Counting the vibrational levels of ¹⁰⁹Ag–²²Ne

Let ρ = r/(4.5 Å) > 0 be the scaled separation in ¹⁰⁹Ag–²²Ne, and u = 1/ρ. Without rotation, in cm⁻¹,

H = −B d²/dρ² + V, B = 0.04549, V = −23.4u⁶ − 21.3u⁸ + 26.7u¹⁰.

B belongs to the reduced mass 18.3 daltons. V was fitted to counterpoise-corrected CCSD(T) energies in a diffuse triple-zeta basis from 3.8 to 8.5 Å (rms error 3% of the depth), so its coefficients are not the true long-range constants. The rounded numbers define H, whose continuum starts at 0.

Bound the number N of negative eigenvalues, and the scattering length of this model. All claims are about this model, not about experiment.

Bounds on the scattering length, and figures marked "at least" or "at most", are rounded outwards (lower ones down, upper ones up).

The substitution ψ(ρ) = ρφ(u) turns ⟨H⟩/B into ∫(φ′² + qφ²)du, where bound states have φ(0) = 0, and

q = V/(Bu⁴) ≈ −514.4u² − 468.2u⁴ + 586.9u⁶.

The long tail is now a finite well, since q ≥ 0 beyond u ≈ 1.19016. Bargmann's bound is the integral of u|q| over that well, about 258.02 + 221.79 − 295.35 = 184.46, so N ≤ 184.

The curve Au¹⁰ − Cu⁶ is solvable at zero energy, by u·exp(−√(A/B)u⁴/4) times Laguerre polynomials, and gains a level each time C/√(AB) passes 5, 13, 21, …. It lies under V for A = 16 and C = 34.01, as 10.61 − 21.3u² + 10.7u⁴ ≥ 0. Then C/√(AB) = 39.86, so N ≤ 5.

By Sturm's oscillation theorem, N is the number of nodes of the solution of φ″ = qφ that decays into the repulsive wall; it need not vanish at u = 0. Enclose q between staircases and integrate from a point beyond which q ≥ 0. The higher staircase, started with φ = 0, raises H and can only lose nodes. The lower one, started with φ′ = 0, can only gain them. On 4 steps of 0.3, with the phase 0.3√(−q) of each step in units of π:

u | q at most | phase | nodes so far | q at least | phase | nodes so far
1.2 to 0.9 | 41 | – | 0 | −416 | 1.95 | 2
0.9 to 0.6 | −218 | 1.41 | 1 | −412 | 1.94 | 4
0.6 to 0.3 | −49 | 0.67 | 2 | −219 | 1.41 | 5
0.3 to 0 | 0 | – | 2 | −50 | 0.68 | 6

These staircases give 2 ≤ N ≤ 6. Once the two counts agree, no level crosses zero between the staircases, and the scattering length −4.5φ′(0)/φ(0) Å lies between theirs. Starting from u = 1.5:

steps | N | scattering length (Å) | time
16 | 4 to 5 | no bound | 20 ms
64 | 4 to 5 | no bound | 80 ms
256 | 4 to 5 | no bound | 30 ms
1024 | 5 | [85, 139] | 40 ms
4096 | 5 | [98, 112] | 300 ms
16384 | 5 | [103.1, 106.3] | 900 ms
65536 | 5 | [104.31, 105.09] | 3.5 s

So ¹⁰⁹Ag–²²Ne has exactly 5 vibrational levels in this model. Bargmann's integral is 36.9 times that, and the solvable curve is sharp. The semiclassical count, the integer part of ∫√(−q)du/π + 3/8 = 5.035, is right. Gribakin and Flambaum's estimate of the length is 10.2437(1 − tan 4.5348984π) = 103.30 Å, which is too low by at least 1.0 Å. Some other isotopes, with 65536 steps:

pair | B | semiclassical | N | scattering length (Å)
¹⁰⁷Ag–²⁰Ne | 0.04943 | 4.85 | 4 | [−8.547, −8.506]
¹⁰⁷Ag–²¹Ne | 0.04743 | 4.94 | 4 | [−40.59, −40.35]
¹⁰⁹Ag–²¹Ne | 0.0473 | 4.94 | 4 | [−46.48, −46.18]
¹⁰⁷Ag–²²Ne | 0.04564 | 5.03 | 5 | [131.4, 132.8]

Gaps and ratios use the printed bounds unless stated. Intermediate decimals and uncertified values are each rounded from full precision.